Relaxation rate of a facilitated spin chain with a softened constraint

In equilibrium the sites of an infinite chain independently hold 0 or 1, with probabilities 1/9 and 8/9. Site i is redrawn at rate 1 if all of {i − 1, i + 1} are 1, and at rate 1/4 otherwise. Bound the generator's gap Δ.

All bounds are rounded outwards (lower ones down, upper ones up). The percentage width comes from the printed bounds, as does the percentage after “at least”, which is rounded down.

Minus the generator is H = Σhᵢ, where hᵢ = g(1 − average over site i), and the rate g depends on the context, which is written with a dot for that site. Comparison with independent sites gives Δ ≥ 1/4.

On 2 free sites (in parentheses) between fixed ones, the nonzero blocks of H are
0(00,01,10,11)0: [[16,−8,−8,0], [−1,9,0,−8], [−1,0,9,−8], [0,−1,−1,2]]/36, eigenvalues 0, 1/4 (×2), 1/2
0(00,01,10,11)1 (and 1 more with this spectrum): [[16,−8,−8,0], [−1,9,0,−8], [−1,0,33,−32], [0,−1,−4,5]]/36, characteristic polynomial x(4x − 1)(48x² − 72x + 23), eigenvalues 0, 1/4, (9 − 2√3)/12, (9 + 2√3)/12
1(00,01,10,11)1: [[16,−8,−8,0], [−1,33,0,−32], [−1,0,33,−32], [0,−4,−4,8]]/36, characteristic polynomial x(12x − 11)(12x² − 19x + 6), eigenvalues 0, (19 − √73)/24, 11/12, (19 + √73)/24

On 3 free sites, the slowest blocks of H are
0(000,001,010,011,100,101,110,111)0: [[24,−8,−8,0,−8,0,0,0], [−1,17,0,−8,0,−8,0,0], [−1,0,17,−8,0,0,−8,0], [0,−1,−1,10,0,0,0,−8], [−1,0,0,0,17,−8,−8,0], [0,−1,0,0,−1,34,0,−32], [0,0,−1,0,−1,0,10,−8], [0,0,0,−1,0,−4,−1,6]]/36, characteristic polynomial x(4x − 1)²(2x − 1)²(432x³ − 972x² + 684x − 149), eigenvalues 0, 1/4 (×2), 0.433, 1/2 (×2), 0.739, …
0(000,001,010,011,100,101,110,111)1 (and 1 more with this spectrum): [[24,−8,−8,0,−8,0,0,0], [−1,17,0,−8,0,−8,0,0], [−1,0,41,−32,0,0,−8,0], [0,−1,−4,13,0,0,0,−8], [−1,0,0,0,17,−8,−8,0], [0,−1,0,0,−1,34,0,−32], [0,0,−1,0,−1,0,34,−32], [0,0,0,−1,0,−4,−4,9]]/36, eigenvalues 0, 1/4, 0.421, 0.483, 0.703, …

A short certificate, checked exactly, is M = {h₁,h₂} + ΣᵢΣ_P aᵢ(P) g(P) Pᵢ ≥ 0, where h = Σg(P) P, with one projector P for each context:
context | g | a₁, a₂ | g − Σa
0·0 | 1/4 | −0.05, −0.09 | 0.39
0·1 | 1/4 | 0.02, −0.16 | 0.39
1·0 | 1/4 | −0.16, 0.02 | 0.39
1·1 | 1 | 0.3, 0.31 | 0.39
The anticommutators have total weight 1 at distance 1, as in H², and farther terms commute and have products ≥ 0. So the translates of M add up to at most H² − 0.39H, and Δ ≥ 0.39.

Upper bounds. A test function Σₓe^(ikx)uₓ gives Δ ≤ f/S, its Dirichlet form over its variance, per site. Below, [w] is 1 where the string w occurs and 0 elsewhere. For u = [00] at k = 0, f sums probability × rate × |change|² over one direction of each move that contributes: 0(1→0)0 8/729 × 1/36 × 4; 0(1→0)1 64/729 × 1/36 × 1; 1(1→0)0 64/729 × 1/36 × 1. S is the Fourier sum of the covariances at all distances, and both come from unrounded values. The best few distinct bounds from each length of string, with k the best multiple of π/2 or π/3 for each u:
u | mean | covariance at distance 0, 1, … | k | S | f | Δ ≤
[0] | 1/9 | 8/81 | 0 | 8/81 | 182/2187 | 91/108
[00] | 1/81 | 80/6561, 8/6561 | 0 | 32/2187 | 40/6561 | 5/12
[11] | 64/81 | 1088/6561, 512/6561 | π | 64/6561 | 32/6561 | 1/2
[000] | 1/729 | 0.00137, 80/531441, 8/531441 | 0 | 904/531441 | 562/531441 | 281/452
[001] | 8/729 | 0.0109, −64/531441, −64/531441 | 0 | 0.01037 | 0.004580 | 0.442
[1001] | 64/6561 | 0.00966, −0.0000952, −0.0000952, 0.0000119 | 2π/3 | 0.00987 | 0.00488 | 0.495
[10011] | 512/59049 | 0.00860, −0.0000752, −0.0000752, −0.0000752, … | π/2 | 0.00876 | 0.00522 | 0.596
[110011] | 0.00771 | 0.00765, −0.0000594, −0.0000594, −0.0000594, … | π | 0.0077835 | 0.0054172 | 0.696
Optimizing u on 2, 3, 7, 9 sites (2, 4, 64, 256 parameters, 0.4 s) gives Δ ≤ 0.39978, 0.399322, 0.399322, 0.399322 at k = 0.

Lower bounds. Let εₘ be the least nonzero level of m consecutive terms with the worst fixed boundary. Terms more than 1 apart commute, so their products are ≥ 0, and ‖h‖ ≤ 1. Squaring the block and adding its translates, as Knabe did, then gives Δ ≥ (mεₘ − 1)/(m − 1). Gosset and Mozgunov's weights j(m + 1 − j) on the terms give (75/77)(ε₈ − 1/15) at m = 8. More flexibly, a semidefinite program makes Σᵢⱼhᵢhⱼ/(m − |i − j|) − γΣhᵢ/m + Y⊗1 − 1⊗Y ≥ 0 on the block, where Y acts on the excited states of m − 1 terms, within each class of strings that they connect. Over all translates Y cancels and only distant products are missing, so H² ≥ γH and Δ ≥ γ.
m | largest matrix | εₘ ≥ | that boundary | Knabe | Gosset–Mozgunov | unknowns in Y | γ | seconds
2 | 4 | 1/4 | 0…0 | none | none | 4 | 0.3980 | 0.01
3 | 8 | 1/4 | 0…0 | none | none | 24 | 0.399320 | 0.02
4 | 16 | 1/4 | 0…0 | none | 5/84 | – | not run | <0.01
5 | 32 | 1/4 | 0…0 | 1/16 | 0.117 | – | not run | <0.01
6 | 64 | 1/4 | 0…0 | 1/10 | 4/27 | – | not run | <0.01
7 | 128 | 0.249999 | 0…0 | 0.124 | 0.166 | – | not run | 0.02
8 | 256 | 0.249999 | 0…0 | 0.142 | 0.178 | – | not run | 0.1

What mattered at m = 3. Each version of that inequality is limited by a worst block state (uncertified), whose products at distance 0, 1, … add up to about the best γ, in units of its energy. With Y = 0 it has 50, ≈0, 50% of its energy on successive terms (averaged over degenerate states), whereas Y forces equal shares.
version | % of its energy in the leading contexts | products by distance | γ
Y = 0 | 0·1: 44, 1·0: 44, 0·0: 11 (100% in all before rounding) | 0.250, ≈0, ≈0 | 0.249
no products beyond distance 1 | 0·1: 41, 1·0: 41, 0·0: 12, 1·1: 6 | 0.295, 0.103 | 0.3980
full | 0·1: 39, 1·0: 39, 0·0: 16, 1·1: 6 | 0.295, 0.104, 0.0004 | 0.399320

So 0.399320 ≤ Δ ≤ 0.399322, a width of under 0.001% of the upper bound. The level ε₈ ≤ 0.250001, with 50, ≈0, ≈0, ≈0, ≈0, ≈0, ≈0, 50% of its energy on successive terms (averaged over its degenerate states), lies at least 37% below Δ: the ends put it inside the bulk gap.